Ground-state bootstrap of an anharmonic well in a magnetic field

A spinless particle of unit mass and charge moves in ℝ², with ħ = 1, in a uniform field B = 2 across the plane. H = ½(p − A)² + V, with A = ½B(−y, x) and
  V = 0.25(x² + y²) + 0.25(x² + y²)² − 0.25x²y² + 0.25(x² + y²)³ + (x³ − 3xy²).
Bound the ground energy E₀ on both sides.

Bounds, including those on V and trial energies, are rounded outwards (lower ones down, upper ones up). Widths and growth factors come from the printed numbers.

Expanded,
  H = 0.5p_x² + 0.5p_y² − xp_y + yp_x + 0.25x⁶ + 0.75x⁴y² + 0.75x²y⁴ + 0.25y⁶ + 0.25x⁴ + 0.25x²y² + 0.25y⁴ + x³ − 3xy² + 0.75x² + 0.75y².
Means are averaged over the symmetry y → −y with complex conjugation. The equations of motion are
  i[H, x] = p_x + y
  i[H, y] = p_y − x
  i[H, p_x] = p_y − 1.5x⁵ − 3x³y² − 1.5xy⁴ − x³ − 0.5xy² − 3x² + 3y² − 1.5x
  i[H, p_y] = −p_x − 1.5x⁴y − 3x²y³ − 1.5y⁵ − 0.5x²y − y³ + 6xy − 1.5y
and stationarity gives
  O = y: ⟨p_y⟩ − ⟨x⟩ = 0
  O = p_x: ⟨p_y⟩ − 1.5⟨x⁵⟩ − 3⟨x³y²⟩ − 1.5⟨xy⁴⟩ − ⟨x³⟩ − 0.5⟨xy²⟩ − 3⟨x²⟩ + 3⟨y²⟩ − 1.5⟨x⟩ = 0
  O = xy: ⟨xp_y⟩ + ⟨yp_x⟩ − ⟨x²⟩ + ⟨y²⟩ = 0
  O = xp_x: ⟨p_x²⟩ + ⟨xp_y⟩ + ⟨yp_x⟩ − 1.5⟨x⁶⟩ − 3⟨x⁴y²⟩ − 1.5⟨x²y⁴⟩ − ⟨x⁴⟩ − 0.5⟨x²y²⟩ − 3⟨x³⟩ + 3⟨xy²⟩ − 1.5⟨x²⟩ = 0
  O = yp_y: ⟨p_y²⟩ − ⟨xp_y⟩ − ⟨yp_x⟩ − 1.5⟨x⁴y²⟩ − 3⟨x²y⁴⟩ − 1.5⟨y⁶⟩ − 0.5⟨x²y²⟩ − ⟨y⁴⟩ + 6⟨xy²⟩ − 1.5⟨y²⟩ = 0
No operator lowers the ground energy, so ⟨O†[H, O]⟩ ≥ 0:
  O = x − iy: −⟨xp_y⟩ + ⟨yp_x⟩ + ⟨x²⟩ + ⟨y²⟩ + 1 ≥ 0
  O = p_x + ip_y: −⟨p_x²⟩ − ⟨p_y²⟩ + 1.5⟨x⁵p_y⟩ − 1.5⟨x⁴yp_x⟩ + 3⟨x³y²p_y⟩ − 3⟨x²y³p_x⟩ + 1.5⟨xy⁴p_y⟩ − 1.5⟨y⁵p_x⟩ + ⟨x³p_y⟩ − 0.5⟨x²yp_x⟩ + 0.5⟨xy²p_y⟩ − ⟨y³p_x⟩ + 3⟨x²p_y⟩ + 6⟨xyp_x⟩ − 3⟨y²p_y⟩ + 1.5⟨xp_y⟩ − 1.5⟨yp_x⟩ + 4.5⟨x⁴⟩ + 9⟨x²y²⟩ + 4.5⟨y⁴⟩ + 1.75⟨x²⟩ + 1.75⟨y²⟩ + 1.5 ≥ 0
  O = p_x − ip_y: ⟨p_x²⟩ + ⟨p_y²⟩ − 1.5⟨x⁵p_y⟩ + 1.5⟨x⁴yp_x⟩ − 3⟨x³y²p_y⟩ + 3⟨x²y³p_x⟩ − 1.5⟨xy⁴p_y⟩ + 1.5⟨y⁵p_x⟩ − ⟨x³p_y⟩ + 0.5⟨x²yp_x⟩ − 0.5⟨xy²p_y⟩ + ⟨y³p_x⟩ − 3⟨x²p_y⟩ − 6⟨xyp_x⟩ + 3⟨y²p_y⟩ − 1.5⟨xp_y⟩ + 1.5⟨yp_x⟩ + 4.5⟨x⁴⟩ + 9⟨x²y²⟩ + 4.5⟨y⁴⟩ + 1.75⟨x²⟩ + 1.75⟨y²⟩ + 1.5 ≥ 0
  O = p_x − ix: −⟨p_x²⟩ + ⟨xp_y⟩ − ⟨yp_x⟩ − 1.5⟨x⁶⟩ − 3⟨x⁴y²⟩ − 1.5⟨x²y⁴⟩ + 2.75⟨x⁴⟩ + 4⟨x²y²⟩ + 0.75⟨y⁴⟩ − 3⟨x³⟩ + 3⟨xy²⟩ + 0.25⟨y²⟩ + 3⟨x⟩ + 1.25 ≥ 0
  O = p_y − iy: −⟨p_y²⟩ + ⟨xp_y⟩ − ⟨yp_x⟩ − 1.5⟨x⁴y²⟩ − 3⟨x²y⁴⟩ − 1.5⟨y⁶⟩ + 0.75⟨x⁴⟩ + 4⟨x²y²⟩ + 2.75⟨y⁴⟩ + 6⟨xy²⟩ + 0.25⟨x²⟩ − 3⟨x⟩ + 1.25 ≥ 0
Products of x and p are Weyl-ordered.

The lowest Landau level and V ≥ −0.302, which a sum of squares proves, give E₀ ≥ 0.698.

By themselves, squares O†O with O above weight 3 add nothing, since their leading terms can't cancel. They count in the rows that impose both ⟨O†O⟩ ≥ 0 and ⟨O†[H, O]⟩ ≥ 0. The weights are 1 for x and y and 3 for each momentum. The table has the least and greatest ⟨H⟩ that the constraints allow, for all O up to a weight, from exactly checked semidefinite duals. The width between them is relative to E₀ − min V ≈ 1.89.

constraints | free moments | lower | upper | width | seconds
squares only | 27 | 1.44 | none | — | 0.03
both, weight 3 | 27 | 1.44 | 2.15 | 0.38 | 0.06
both, weight 4 | 48 | 1.571 | 1.647 | 0.040 | 0.2
both, weight 5 | 76 | 1.5832 | 1.5914 | 0.0043 | 0.8
both, weight 6 | 106 | 1.584458 | 1.58462 | 8.6×10⁻⁵ | 3
both, weight 7 | 148 | 1.58447355 | 1.58447397 | 2.2×10⁻⁷ | 15

A trial state with 46 oscillator states a mode gives E₀ ≤ 1.58447364. With constraints left out at weight 5, each bound's distance from the opposite end of the best interval, [1.58447355, 1.58447364], grows by the factor in brackets:

restriction | lower | upper
momenta appear in no product | 1.567 (×14) | 2.04 (×66)
no O above weight 3 mixes variables | 1.558 (×21) | 1.83 (×35)
⟨O†[H, O]⟩ ≥ 0 only to weight 4, stationarity kept | 1.5827 (×1.4) | 1.607 (×3.3)
⟨O†O⟩ only to weight 4 | 1.5757 (×6.9) | 1.633 (×7.0)

With ⟨H⟩ at most the trial state's energy, the constraints bound other means, beside uncertified values.

mean of | certified at weight 5 | an optimum with squares only
L = xp_y − yp_x | [0.0303, 0.0363] | 0.21
x² + y² | [0.5383, 0.5451] | 0.73
x | [0.0006, 0.0087] | 0.013
x² − y² | [−0.0054, 0.0017] | −0.0056
(x² + y²)² | [0.541, 0.553] | 0.76

The trial states (x + iy)ᵐ exp(−(x² + y²)/4v) have energies
  m = 0: 0.25/v + 1.5v + 1.75v² + 12v³ ≤ 1.669 at v = 0.24
  m = 1: 0.5/v − 1 + 3v + 5.25v² + 48v³ ≤ 2.688 at v = 0.21
At B = 0, weight 5 and a trial state put the ground energy in [1.3156, 1.3179], so the diamagnetic shift is in [0.26657, 0.26888]. In other fields, at weight 5:

B | E₀ | ⟨xp_y − yp_x⟩
1 | [1.3853, 1.3930] | [0.0147, 0.0194]
3 | [1.8840, 1.8934] | [0.044, 0.067]
4 | [2.258, 2.271] | [0.060, 0.107]